Bounds on ground-state correlations in the Hubbard model on the chain of edge-sharing hexagons at n = 1

Spin-½ electrons move on an infinite one-dimensional lattice with sites A, B, C and D in each cell. Each cell's bonds, with the far end's cell offset in brackets, are of two types:
  α (legs): A–B, C–D, B–A(1), D–C(1), with t = 1
  β (rungs): A–C, with t = 0.5
Coordination numbers are 3 for A and C, and 2 for B and D.

  H = −Σ_bonds t T_ij + Σ_sites (U/2) q_i²,

with T_ij = Σ_σ (c†_iσ c_jσ + h.c.) and q_i = n_i − 1. Here U = 12. There is n = 1 electron per site, and e is the ground-state energy per site. What can be proved about ⟨q(B0)²⟩ and ⟨S(A0)·S(C0)⟩, with S_i the spin at i, and about other local means, in any ground state averaged over the translations and point symmetries of H? Sites are named by position, so B1 is site B of cell 1.

Bounds and proved ranges are rounded outwards (lower ends down, upper ends up). Percentages and ratios come from the printed numbers.

Averaging also over spin rotations and the particle–hole symmetry changes none of the means bounded here. The state's expectation values (moments) have the given density, and obey four more kinds of constraint. Minimizing and maximizing a mean over all symmetric moments that do so is a semidefinite program, whose dual certifies the range.

Positivity: ⟨O†O⟩ ≥ 0 for every O on one bond, and for all linear combinations of the following. Operators are taken from windows: those of radius 0 to 5, counted in bonds, around the sites A0 B0 A1 B1 A2 hold 5, 10, 16, 20, 24 and 28 sites. The largest supplies c_i; b_i. That of radius 1 supplies S_i; {n_i, n_i²}; c_i c_i; c†_i c_j; c_i c_j; q_i c_j; S_i c_j; c†_i c_j c_j; S_i S_j. Here a pair i, j is a bond; b_iσ = (2n_i,−σ − 1)c_iσ. Adjoints and all spin components are included. These involve 732 moments and give e ≥ −0.2541.

Energy: a ground state lies below every trial state. Uncorrelated sites, filled at random so as to minimize just the on-site terms, have energy 0. A Hartree–Fock state (local spins up to 0.49, hardly any net spin) gives e ≤ −0.1756. Matrix-product states of bond dimension 16, 40 and 100 give e ≤ −0.2203, −0.2302 and −0.2314. So the moments' energy is held below −0.2314.

Stationarity: ⟨[H, O]⟩ = 0 for every number-conserving O. A search among O of low degree gave 34 independent equations with no new moments, raising the bound to −0.2534. Examples follow. We write P_ij = c†_i↑ c†_i↓ c_j↓ c_j↑ + h.c., X_ij = Σ_σ (c†_iσ c_jσ + h.c.)(n_i,−σ − ½), Y_ij = Σ_σ (c†_iσ c_jσ + h.c.)(n_i,−σ − n_j,−σ)², S_ij = ½ c†_i σ c_j + h.c. (σ being the Pauli matrices) and R_kij = c†_k↑ c†_k↓ (c_i↓ c_j↑ + c_j↓ c_i↑) + h.c.
O = Σ_σ (n_i,−σ − ½) c†_iσ c_jσ − h.c., with i = B1, j = A1, gives after merging equivalent terms
  −1 + 2⟨q(B1)²⟩ − ⟨q(A1) q(B1)⟩ + 4⟨S(A1)·S(B1)⟩ + 2⟨P(A1,B1)⟩ + 6⟨Y(A1,B1)⟩ + 0.5⟨X(B1,C1)⟩ + ⟨X(B0,B1)⟩ − 0.5⟨q(B1) T(A1,A2)⟩ + 2⟨S(B1)·S(A1,A2)⟩ + ⟨R(B1,A1,A2)⟩ = 0.
From the best trial state's unrounded means these terms are about −1.00, 0.07, 0.02, −1.67, 0.03, 2.55, 0.0008, 0.02, 0.02, −0.07 and 0.03, which cancel to two decimals. Without stationarity, the moments found at the lowest and highest ⟨q(B0)²⟩ make it −0.90 and 0.85.
O = Σ_σ (n_i,−σ − ½) c†_iσ c_jσ − h.c., with i = A1, j = B1, gives after merging equivalent terms
  −1 + 2⟨q(A1)²⟩ − ⟨q(A1) q(B1)⟩ + 4⟨S(A1)·S(B1)⟩ + 2⟨P(A1,B1)⟩ + 6⟨Y(A1,B1)⟩ + ⟨X(A1,A2)⟩ − 0.25⟨q(A1) T(B1,C1)⟩ + ⟨S(A1)·S(B1,C1)⟩ + 0.5⟨R(A1,B1,C1)⟩ − 0.5⟨q(A1) T(B0,B1)⟩ + 2⟨S(A1)·S(B0,B1)⟩ + ⟨R(A1,B0,B1)⟩ = 0.
From the best trial state's unrounded means these terms are about −1.000, 0.076, 0.017, −1.668, 0.034, 2.546, 0.015, 0.003, −0.013, 0.006, 0.017, −0.068 and 0.033, with sum −0.002. Without stationarity, the moments found at the lowest and highest ⟨q(B0)²⟩ make it −0.87 and 0.77.
O = Σ_σ (n_i,−σ − ½) c†_iσ c_jσ − h.c., with i = C0, j = A0, gives after merging equivalent terms
  −0.5 + ⟨q(A0)²⟩ − 0.5⟨q(A0) q(C0)⟩ + 2⟨S(A0)·S(C0)⟩ + ⟨P(A0,C0)⟩ + 6⟨Y(A0,C0)⟩ + 2⟨X(A0,D0)⟩ − ⟨q(C0) T(A0,D0)⟩ + 4⟨S(C0)·S(A0,D0)⟩ + 2⟨R(C0,A0,D0)⟩ = 0.
From the best trial state's unrounded means these terms are about −0.50, 0.04, 0.001, −0.22, 0.002, 0.68, 0.02, 0.01, −0.05 and 0.02, which cancel to two decimals. Without stationarity, the moments found at the lowest and highest ⟨q(B0)²⟩ make it −0.02 and 0.11.

Stability: the state is a ground state of H − μN for some chemical potential μ, so ⟨O†[H − μN, O]⟩ ≥ 0. This is imposed for linear combinations of one-site operators from the window of radius 1. Particle–hole symmetry allows μ = 0, so they may add or remove particles. For Hermitian O it is the sum rule ⟨[O, [H, O]]⟩ ≥ 0:
  O = q(B0) gives 2⟨T(A0,B0)⟩ ≥ 0.

The table has the proved ranges as constraints are added, and then as some are weakened again.
constraints | ⟨q(B0)²⟩ | ⟨S(A0)·S(C0)⟩ | seconds
single bonds and energy | 0.0030 to 0.3076 | −0.748 to 0.249 | <0.1
positivity and energy | 0.0192 to 0.0666 | −0.493 to 0.227 | 2
+ stationarity | 0.0320 to 0.0503 | −0.486 to 0.225 | 2
+ stability | 0.0320 to 0.0502 | −0.486 to 0.225 | 2
all four, with the mean-field ceiling −0.1756 | 0.0220 to 0.0661 | −0.664 to 0.242 | 2
no energy ceiling | 0.0000 to 0.0677 | −0.734 to 0.250 | 2
no energy ceiling and no stability | 0.0000 to 1.0000 | −0.745 to 0.250 | 2
For ⟨q(B0)²⟩, stationarity narrows the range by 61%. With no ceiling it is 3.7 times as wide, and there stability cuts 93% of the range. For ⟨S(A0)·S(C0)⟩, stationarity narrows the range by 1.3%. With no ceiling it is 1.4 times as wide.

With all constraints, the proved ranges are these, beside uncertified values.
mean | bonds apart | proved range | best trial state | mean field
⟨q(B0)²⟩ | 0 | 0.0320 to 0.0502 | 0.0355 | 0.0272
⟨q(A0)²⟩ | 0 | 0.034 to 0.058 | 0.038 | 0.030
⟨T(A0,C0)⟩ | 1 | −0.022 to 0.343 | 0.123 | 0.162
⟨T(A0,B0)⟩ | 1 | 0.408 to 0.520 | 0.436 | 0.328
⟨S(A0)·S(C0)⟩ | 1 | −0.486 to 0.225 | −0.112 | −0.237
⟨S(A0)·S(B0)⟩ | 1 | −0.451 to −0.345 | −0.417 | −0.246
⟨S(B0)·S(C0)⟩ | 2 | −0.360 to 0.250 | 0.088 | 0.236
⟨S(B0)·S(B1)⟩ | 2 | −0.201 to 0.250 | 0.170 | 0.236
⟨q(A0) q(B0)⟩ | 1 | −0.025 to −0.013 | −0.017 | −0.013
⟨q(A0) q(C0)⟩ | 1 | −0.023 to 0.015 | −0.002 | −0.003
⟨q(B0) q(C0)⟩ | 2 | −0.014 to 0.014 | −0.00008 | −0.00002
⟨q(A0) q(A1)⟩ | 2 | −0.016 to 0.014 | −0.0004 | −0.00009
⟨q(B0) q(B1)⟩ | 2 | −0.015 to 0.013 | −0.0004 | −0.00009
⟨P(A0,B0)⟩ | 1 | 0.0140 to 0.0232 | 0.0172 | 0.0135
⟨P(A0,C0)⟩ | 1 | −0.011 to 0.019 | 0.002 | 0.003

The sign of the spin correlation is antiferromagnetic for ⟨S(A0)·S(B0)⟩, and left open for ⟨S(A0)·S(C0)⟩, ⟨S(B0)·S(C0)⟩ and ⟨S(B0)·S(B1)⟩. The ranges exclude the mean-field value of ⟨q(B0)²⟩, ⟨q(A0)²⟩, ⟨T(A0,B0)⟩, ⟨S(A0)·S(B0)⟩ and ⟨P(A0,B0)⟩. The energy itself is known to 9.5% of the 0.2314 gained over the uncorrelated sites: −0.2534 ≤ e ≤ −0.2314.